Handy–Bessis bounds for the asymmetric double well 0.5x⁴ + 0.5x³ − x² − x

A particle on the whole line has H = ½p² + V, with V = 0.5x⁴ + 0.5x³ − x² − x and ħ = m = 1. V has a local minimum of −1.02 at x ≈ 0.922; a local minimum of −0.0689 at x ≈ −1.23; a local maximum of 0.223 at x ≈ −0.440. Bound the lowest level, E₀.

Bounds, including derived ones, are rounded outwards (lower ones down, upper ones up). Widths come from the printed numbers.

The lowest state has no node, so μₜ = ∫xᵗψ dx are the moments of a positive measure. For a test function h, (H − E)h = R with
  R = −0.5h″ + (0.5x⁴ + 0.5x³ − x² − x − E)h.
At E = E₀, ∫Rψ dx = 0. Taking h = xᵗ gives
  0.5μₜ₊₄ + 0.5μₜ₊₃ − μₜ₊₂ − μₜ₊₁ − Eμₜ − 0.5t(t − 1)μₜ₋₂ = 0
With μ₀ = 1, in terms of E, μ₁, μ₂ and μ₃,
  μ₄ = 2E + 2μ₁ + 2μ₂ − μ₃
  μ₅ = −2E − 2μ₁ + 2Eμ₁ + 3μ₃
  μ₆ = 2 + 6E + 6μ₁ − 2Eμ₁ + 4μ₂ + 2Eμ₂ − 3μ₃
  μ₇ = −2 − 6E + 6Eμ₁ − 2Eμ₂ + 7μ₃ + 2Eμ₃

Their Hankel matrix must be positive. For instance,
  μ₂μ₄ − μ₃² = 2Eμ₂ + 2μ₁μ₂ + 2μ₂² − μ₂μ₃ − μ₃² ≥ 0
  μ₄μ₆ − μ₅² = 4E + 8E² + 4μ₁ + 16Eμ₁ + 4E²μ₁ + 4μ₂ + 20Eμ₂ + 4E²μ₂ − 2μ₃ + 8μ₁² + 4Eμ₁² − 4E²μ₁² + 20μ₁μ₂ − 10Eμ₁μ₃ + 8μ₂² + 4Eμ₂² − 10μ₂μ₃ − 2Eμ₂μ₃ − 6μ₃² ≥ 0
Where that fails, some h has R > 0, which the integral above forbids at E₀. At E = −0.4,
  h = x⁶ + 3x⁵ − 6x⁴ − 20x³ + 10x² + 20x + 56
  h″ = 30x⁴ + 60x³ − 72x² − 120x + 20
  R = 0.5x¹⁰ + 2x⁹ − 2.5x⁸ − 17x⁷ − 1.6x⁶ + 42.2x⁵ + 30.6x⁴ − 40x³ − 36x² + 12x + 12.4
R is positive, with minimum 0.55 at x ≈ 0.850. As h > 0 too, the local energy E + R/h exceeds E, and E₀ > −0.4 (Barta).
At E = 0.2,
  h = x⁸ + 2x⁷ − 12x⁶ − 27x⁵ + 40x⁴ + 127x³ + 30x² − 210x − 230
  h″ = 56x⁶ + 84x⁵ − 360x⁴ − 540x³ + 480x² + 762x + 60
  R = 0.5x¹² + 1.5x¹¹ − 6x¹⁰ − 22.5x⁹ + 16.3x⁸ + 122.1x⁷ + 39.9x⁶ − 293.6x⁵ − 205x⁴ + 309.6x³ + 194x² − 109x + 16
R is positive, with minimum 2.5 at x ≈ −1.46. Here h changes sign at x ≈ −1.64 and 1.97. Kept only where h < 0, so that hR < 0, the test function is a trial state of energy below E, so E₀ < 0.2.
The table has the best bounds found as more moments are used, each with an exactly checked h. Diagonalization guides the search for E. The interval's width is relative to the first excitation energy, E₁ − E₀ ≈ 0.925.

moments up to | matrix size | E₀ | width | seconds
x⁴ | 3 | ≥ −1.03 | — | 0.02
x⁶ | 4 | ≥ −1.03 | — | 0.02
x⁸ | 5 | ≥ −0.73 | — | 0.02
x¹⁰ | 6 | [−0.32, 0.58] | 0.97 | 0.03
x¹² | 7 | [−0.31, 0.15] | 0.50 | 0.04
x¹⁴ | 8 | [−0.13, 0.12] | 0.27 | 0.04
x¹⁶ | 9 | [−0.080, 0.03] | 0.12 | 0.05
x²⁰ | 11 | [−0.043, −0.022] | 0.023 | 0.08
x²⁴ | 13 | [−0.0387, −0.0353] | 0.0037 | 0.1
x²⁸ | 15 | [−0.03718, −0.03663] | 5.9×10⁻⁴ | 0.2
x³² | 17 | [−0.036809, −0.036730] | 8.5×10⁻⁵ | 0.2
x⁴⁰ | 21 | [−0.0367750, −0.0367733] | 1.8×10⁻⁶ | 0.4

Any positive factor may multiply both the measure and the test function, which changes the recursion. With moments up to x¹⁶, and factors scaled to the diagonalized state's size:

factor | E₀ | width
exp(−0.16x²) | [−0.053, 0.005] | 0.063
exp(−0.4x²) | [−0.044, −0.024] | 0.022
exp(−x²) | [−0.0384, −0.0344] | 0.0043

With the factor exp(−x²),
  R = −0.5h″ + 2xh′ + (0.5x⁴ + 0.5x³ − 3x² − x + 1 − E)h
  0.5μₜ₊₄ + 0.5μₜ₊₃ − 3μₜ₊₂ − μₜ₊₁ + [(2t + 1) − E]μₜ − 0.5t(t − 1)μₜ₋₂ = 0
At E = −0.16,
  h = x⁴ + x³ + 3x² + 1.8x + 2.65
  h′ = 4x³ + 3x² + 6x + 1.8
  h″ = 12x² + 6x + 6
  R = 0.5x⁸ + x⁷ − x⁶ − 1.6x⁵ + 1.385x⁴ + 0.085x³ − 0.27x² + 0.038x + 0.074
R is positive, with minimum 0.049 at x ≈ 0.786. Also h > 0, so E₀ > −0.16.
At E = −0.016,
  h = x⁸ + 4x⁷ + 10x⁶ + 5x⁵ − 55x⁴ − 74x³ − 210x² − 141.6x − 206.5
  h′ = 8x⁷ + 28x⁶ + 60x⁵ + 25x⁴ − 220x³ − 222x² − 420x − 141.6
  h″ = 56x⁶ + 168x⁵ + 300x⁴ + 100x³ − 660x² − 444x − 420
  R = 0.5x¹² + 2.5x¹¹ + 4x¹⁰ − 5.5x⁹ − 41.984x⁸ − 29.436x⁷ + 120.16x⁶ + 72.28x⁵ − 115.93x⁴ − 37.634x³ + 37.74x² + 1.4344x + 0.196
R is positive, with minimum 0.18 at x ≈ −0.0185. Here h changes sign at x ≈ −3.05 and 2.32, so E₀ < −0.016.

moments up to | E₀ with this factor | width | seconds
x⁴ | ≥ −5.07 | — | 0.02
x⁶ | [−1.10, 1.18] | 2.5 | 0.03
x⁸ | [−0.13, 0.35] | 0.52 | 0.03
x¹⁰ | [−0.12, 0.013] | 0.14 | 0.04
x¹² | [−0.071, −0.022] | 0.053 | 0.04
x¹⁴ | [−0.0399, −0.028] | 0.013 | 0.05
x¹⁶ | [−0.0384, −0.0344] | 0.0043 | 0.06
x²⁰ | [−0.03690, −0.03663] | 2.9×10⁻⁴ | 0.09
x²⁴ | [−0.036786, −0.036768] | 1.9×10⁻⁵ | 0.1
x²⁸ | [−0.03677432, −0.0367732] | 1.2×10⁻⁶ | 0.2
x³² | [−0.03677415, −0.036774062] | 9.5×10⁻⁸ | 0.2

Perturbation theory about the oscillator 0.32x², whose lowest state is exp(−0.4x²), multiplies that state by 1 + h₁ + h₂ + …, with
  h₁ = (900x + 459x² − 400x³ − 300x⁴)/1920
  h₂ = (6498000x + 4365765x² + 2008200x³ + 658431x⁴ − 187200x⁵ + 184600x⁶ + 240000x⁷ + 90000x⁸)/7372800
Its partial sums, of the terms as rounded, compare with the best bounds on E₀ as follows.

order | energy term | sum | (sum − nearer bound)/(E₁ − E₀)
0 and 1 | 103/640 ≈ 0.161 | 0.161 | 0.21
2 | ≈ −0.592 | −0.431 | −0.43
3 | ≈ 4.522 | 4.091 | 4.5
4 | ≈ −59.378 | −55.287 | −60

Let E* be the lowest level for V = 0.5x⁴ + 0.5x³ − x² − 0.5x. With test functions exp(−x²) h,
  R = −0.5h″ + 2xh′ + (0.5x⁴ + 0.5x³ − 3x² − 0.5x + 1 − E)h
  0.5μₜ₊₄ + 0.5μₜ₊₃ − 3μₜ₊₂ − 0.5μₜ₊₁ + [(2t + 1) − E]μₜ − 0.5t(t − 1)μₜ₋₂ = 0
  μ₄ = −2 + 2E + μ₁ + 6μ₂ − μ₃
  μ₅ = 2 − 2E − 7μ₁ + 2Eμ₁ − 5μ₂ + 7μ₃
  μ₆ = −12 + 14E + 13μ₁ − 2Eμ₁ + 31μ₂ + 2Eμ₂ − 12μ₃
At E = −0.07,
  h = x⁶ − 4x⁵ + 7x⁴ − 4x³ + 19x² − 2x + 18.4
  h′ = 6x⁵ − 20x⁴ + 28x³ − 12x² + 38x − 2
  h″ = 30x⁴ − 80x³ + 84x² − 24x + 38
  R = 0.5x¹⁰ − 1.5x⁹ − 1.5x⁸ + 13x⁷ + 1.57x⁶ − 27.28x⁵ + 1.69x⁴ + 17.42x³ + 0.13x² − 3.34x + 0.688
R is positive, with minimum 0.11 at x ≈ 0.270. Also h > 0, so E* > −0.07.
At E = 0.16,
  h = x⁶ + x⁵ − 4x⁴ − 17x² − 3.4x − 20
  h′ = 6x⁵ + 5x⁴ − 16x³ − 34x − 3.4
  h″ = 30x⁴ + 20x³ − 48x² − 34
  R = 0.5x¹⁰ + x⁹ − 4.5x⁸ − 5.5x⁷ + 15.84x⁶ + 2.64x⁵ − 11.06x⁴ − 1.3x³ + 3.42x² + 0.344x + 0.2
R is positive, with minimum 0.19 at x ≈ −0.0497. Here h changes sign at x ≈ −3.00 and 2.36, so E* < 0.16.
Moments up to x³² put E* in [0.000576283, 0.00057645], and E* − E₀ in [0.037350345, 0.037350600].